Proving the ground-state spin of an eight-site piece of the triangular lattice as the repulsion varies

The sites, with one orbital each, lie on a triangular grid:

 1       2
   3   4   5   6
     7       8

The 10 nearest-neighbour bonds are 3–4–5–6, 1–3, 2–4, 2–5, 3–7, 4–7, 5–8 and 6–8. The Hamiltonian is H = −t Σ hᵢⱼ + U Σ nᵢ↑nᵢ↓ + V Σ (nᵢ − 1)(nⱼ − 1), where hᵢⱼ = Σσ (c†ᵢσ cⱼσ + h.c.) hops along a bond. Here t = −1 and V = 2 on the bonds, so energies are in units of |t|.

E(S) is the finite model's lowest energy with four electrons and total spin S. Which spin is lowest at each point of 3 ≤ U ≤ 16?

Lower bounds are rounded down, intervals where the spin is proved are rounded inwards, and those that contain a crossing outwards. Percentages come from the printed intervals.

The one-electron levels are −1.788, −1.445, −1.278, −1, 0.078, 0.734, 1.853 and 2.847, so four free electrons close a shell below a gap of 0.167. Values on a grid prove nothing in between, but each E is a minimum of functions linear in U, and so is concave. It therefore lies above the chord through any two lower bounds, between their points, and below the straight line ⟨H(U)⟩ of any one trial state, whose slope is that state's number of doubly occupied sites. The lower bounds below come from verified Cholesky factorizations (the numbers of multiplets are 336 for S = 0, 378 for S = 1 and 70 for S = 2; 0.6 s in all), and the lines from the lowest state at each point, rounded upwards.

U | E(0) ≥ | line above E(0) | E(1) ≥ | line above E(1) | E(2) ≥ | line above E(2)
3 | −5.7043 | −9.3313 + 1.2091U | −5.0347 | −7.0774 + 0.681U | −3.5569 | −3.5568
5 | −3.9436 | −6.8346 + 0.5783U | −3.8905 | −4.7302 + 0.168U | −3.5569 | −3.5568
5.15 | −3.8593 | −6.6752 + 0.5469U | −3.8660 | −4.682 + 0.1585U | −3.5569 | −3.5568
5.4 | −3.7493 | −4.4248 + 0.1252U | −3.8283 | −4.6056 + 0.144U | −3.5569 | −3.5568
6 | −3.6866 | −4.2045 + 0.0864U | −3.7509 | −4.4415 + 0.1152U | −3.5569 | −3.5568
8 | −3.5808 | −3.8407 + 0.0326U | −3.5849 | −4.0499 + 0.0582U | −3.5569 | −3.5568
9 | −3.5533 | −3.7623 + 0.0233U | −3.5560 | −3.6623 + 0.0119U | −3.5569 | −3.5568
10 | −3.5331 | −3.709 + 0.0176U | −3.5459 | −3.6334 + 0.0088U | −3.5569 | −3.5568
16 | −3.4726 | −3.5663 + 0.0059U | −3.5162 | −3.5614 + 0.0029U | −3.5569 | −3.5568

The lines above E(1) from U = 6 and 8 meet at U ≈ 6.870, at a height of −3.6501. The nearest rival chord, under E(0), is at −3.6406 there and clears both ends too, so S = 1 on that whole interval. Between U = 5 and 5.15, the chord under E(1) minus the line −6.8346 + 0.5783U above E(0) goes from 0.0526 to −0.009645, which gives S = 0 from 5 up to 5.126. Between U = 8 and 9, the chord under E(0) minus the line −4.0499 + 0.0582U above E(1) goes from 0.0035 to −0.0272, which gives S = 1 from 8 up to 8.11. The points were chosen one at a time, each near the middle of a stretch that was still open, skipping any where the two lowest E(S) nearly tie numerically at both ends. Using every interval's chords and the lines from its two ends, they decide this much:

point added | proved | share of the range left open
3 and 16 | S = 0 on (3, 3.61); S = 2 on (15.66, 16) | 93%
8 | S = 0 on (3, 3.72); S = 1 on (8, 8.07); S = 2 on (11.28, 16) | 58%
6 | S = 0 on (3, 3.85); S = 1 on (5.89, 8.07); S = 2 on (11.28, 16) | 40%
10 | S = 0 on (3, 3.85); S = 1 on (5.89, 8.1); S = 2 on (9.45, 16) | 26%
5 | S = 0 on (3, 5.11); S = 1 on (5.56, 8.1); S = 2 on (9.45, 16) | 14%
9 | S = 0 on (3, 5.11); S = 1 on (5.56, 8.11); S = 2 on (8.98, 16) | 10%
5.4 | S = 0 on (3, 5.12); S = 1 on (5.17, 8.11); S = 2 on (8.98, 16) | 7.1%
5.15 | S = 0 on (3, 5.13); S = 1 on (5.14, 8.11); S = 2 on (8.98, 16) | 6.8%

The singlet and the triplet cross somewhere in 5.13 ≤ U ≤ 5.14. At U = 5.15 their lines' slopes are 0.5469 and 0.1585, so raising U favours the triplet. The triplet and the quintet cross somewhere in 8.11 ≤ U ≤ 8.98. At U = 9 their lines' slopes are 0.0119 and 0, so raising U favours the quintet.